Moment hierarchy for the spin-2 Heisenberg model on the stacked kagome lattice, J = (1, 0.5)

Spins 2 sit on the infinite stacked kagome lattice (identical layers directly above each other). Its 3D cell has three sites (A1 to A3), and A2(0,1,0) is A2 shifted by (0,1,0) cells. Each cell's nine bonds form two symmetry classes:
class 1, J₁ = 1: A1–A2, A1–A2(0,1,0), A1–A3, A1–A3(−1,1,0), A2–A3, A2–A3(−1,0,0) (in a layer, making sheets)
class 2, J₂ = 0.5: A1–A1(0,0,1), A2–A2(0,0,1), A3–A3(0,0,1) (between layers, making chains)
H = Σ J Sᵢ·Sⱼ counts each bond once, with ħ = 1. Bound the ground-state energy per site, e.

Bounds and proved ranges are rounded outwards (lower ends down, upper ends up), and a tiny safety margin can shift even round values. Gaps and percentages come from the printed numbers.

Let c₁, c₂ be the means of ⟨S·S⟩ over each class. Then e = 2c₁ + 0.5 c₂. Adding angular momenta shows 2c₂ ≥ −10 on a two-arm star (A1, A1(0,0,1), A1(0,0,−1)) and 3c₁ ≥ −9 on a triangle (A1, A2, A3). Multiplying by 0.25 and 2/3 and summing gives e ≥ −8.5000.

Any state bounds e from above. These repeat a unit along the given cell vectors, perhaps with commuting or disjoint gates on top, so that interval arithmetic can evaluate them on the infinite lattice.
optimized unit | repeated by | e ≤
six unentangled spins | (1,0,0) (0,1,0) (0,0,2) | −6 + 10⁻⁶
six spins with 18 commuting gates exp(−iθSᶻSᶻ), one a bond, in local axes | (1,0,0) (0,1,0) (0,0,2) | −6.4361
two 6-site clusters | (1,0,0) (1,−2,0) (0,0,2) | −6.2285
two 6-site clusters joined by six 2-site gates | (1,0,0) (1,−2,0) (0,0,2) | −6.3247

The matrix ⟨P†Q⟩ over any list of operators is positive semidefinite in every state. A ground state averaged over symmetries keeps its energy, so entries can be equated under translations and 24 point operations, and many vanish or coincide by spin symmetries and time reversal. Optimizing over the remaining entries, or moments, is a semidefinite program, whose dual certificate is verified in interval arithmetic. The list is centred on A1, with 1 included, and reach is the sum of an operator's sites' distances from the centre, in bonds. For example, with A1, A2, A1(0,0,1) as sites 0 to 2, the matrix's real part, summed over components, includes
P \ Q | S₀ | S₁ | S₂ | iS₀×S₁ | iS₀×S₂
S₀ | 6 | c₁ | c₂ | −c₁ | −c₂
S₁ | c₁ | 6 | ⟨S₁·S₂⟩ | c₁ | 0
S₂ | c₂ | ⟨S₁·S₂⟩ | 6 | 0 | c₂
iS₀×S₁ | −c₁ | c₁ | 0 | 36 − c₁ − ⟨(S₀·S₁)²⟩ | 6⟨S₁·S₂⟩ − Re⟨(S₀·S₁)(S₀·S₂)⟩
iS₀×S₂ | −c₂ | 0 | c₂ | 6⟨S₁·S₂⟩ − Re⟨(S₀·S₁)(S₀·S₂)⟩ | 36 − c₂ − ⟨(S₀·S₂)²⟩

rung | operators added (how many) | moments | e ≥ | relative gap to −6.4361 | uncertified c₁, c₂ | seconds
1 | Sᵢ to reach 1 (7) | 6 | −9.0001 | 40% | −3.00, −6.00 | <0.1
2 | Sᵢ to reach 3 (65) | 60 | −9.0001 | 40% | −3.00, −6.00 | <0.1
3 | Sᵢ·Sⱼ on bonds to reach 4 (42) | 129 | −9.0001 | 40% | −3.00, −6.00 | <0.1
4 | Sᵢ×Sⱼ on bonds to reach 5 (108) | 490 | −6.8731 | 6.8% | −2.41, −4.12 | 1
5 | rank-2 SᵢSⱼ on bonds to reach 4 (42) | 490 | −6.8731 | 6.8% | −2.41, −4.12 | 1
6 | products of spins two steps apart to reach 2 (93) | 1107 | −6.8347 | 6.2% | −2.40, −4.08 | 2
7 | three-spin products to reach 2 (60) | 1288 | −6.7658 | 5.1% | −2.35, −4.11 | 3
8 | Sᵢ·Sⱼ on bonds to reach 7 (260); rank-2 SᵢSⱼ on bonds to reach 6 (130); products of spins two steps apart to reach 4 (453); three-spin products to reach 4 (260) | 6725 | −6.7166 | 4.4% | −2.33, −4.10 | 200
Rank 2 is the symmetric traceless part of the tensor product, and pairs two steps apart get all three products. Three-spin products live on connected triples, as Sᵢ(Sⱼ·Sₖ) and Sᵢ·(Sⱼ×Sₖ). The levels of a two-arm star require 2c₂ ≥ −10, but rungs 1, 2 and 3 have −12.00, −12.00 and −12.00. Rung 4 has −8.24. Here and below, a list inherits the bound of any list that it contains, where that is higher than its own solve gave.

Starting from rung 7's −6.7658, each group of operators is either dropped or extended by one shell, and the extensions' gains were used to choose rung 8:
operators | e ≥ if dropped | next reach (how many) | moments | e ≥ if extended
Sᵢ | −6.9191 | 4 (137) | 1765 | −6.7634
Sᵢ·Sⱼ on bonds | −6.8024 | 5 (108) | 1551 | −6.7651
Sᵢ×Sⱼ on bonds | −6.9592 | 6 (130) | 1458 | −6.7658
rank-2 SᵢSⱼ on bonds | −6.7658 | 5 (108) | 1551 | −6.7657
products of spins two steps apart | −6.7996 | 3 (141) | 1576 | −6.7624
three-spin products | −6.8347 | 3 (164) | 1978 | −6.7369
Dropping Sᵢ×Sⱼ on bonds costs most, 0.1934 or 59% of that rung's gap. Of the extensions that were run, that of three-spin products gains most, 0.0289 or 8.8% of that rung's gap.

Rung 8 raises the −8.5000 worked out above to −6.7166, with a separate certificate that isn't printed. So −6.7166 ≤ e ≤ −6.4361, which is 0.4361 to 0.7166 below the unentangled state's −6. Minimizing and maximizing a mean under rung 7 and e ≤ −6.4361 bounds it too.
symmetry-averaged mean | rung 8, uncertified | best trial state | proved range
c₁ | −2.333 | −2.204 | −2.482 to −2.057
c₂ | −4.100 | −4.057 | −4.643 to −2.947
S·S on A1–A2(0,0,1) (2 steps) | 1.893 | not run | 1.385 to 2.088 (valid, but the solve stopped short)
S·S on A1–A2(1,0,0) (2 steps) | 0.994 | not run | −2.202 to 3.986
S·S on A1–A1(1,0,0) (3 steps) | −0.601 | not run | ≥ −4.644
S·S on A1–A2(1,0,1) (3 steps) | −0.950 | not run | −4.185 to 2.318
S·S on A1–A1(1,0,1) (4 steps) | 0.584 | not run | not run

At other values of the spin S, rung 7 and a state with commuting gates, its repeating unit and angles chosen afresh for each row, give these bounds, beside the rung's uncertified means, all divided by S²:
S | e/S² ≥ | e/S² ≤ | relative gap | c₁ | c₂ | S·S on A1–A2(0,0,1)
1/2 | −2.2960 | −1.9404 | 18% | −0.86 | −1.17 | 0.43
1 | −1.9040 | −1.7190 | 11% | −0.69 | −1.05 | 0.46
3/2 | −1.7609 | −1.6456 | 7.0% | −0.62 | −1.04 | 0.47
5/2 | −1.6510 | −1.5871 | 4.0% | −0.57 | −1.02 | 0.48
3 | −1.6244 | −1.5725 | 3.3% | −0.56 | −1.02 | 0.49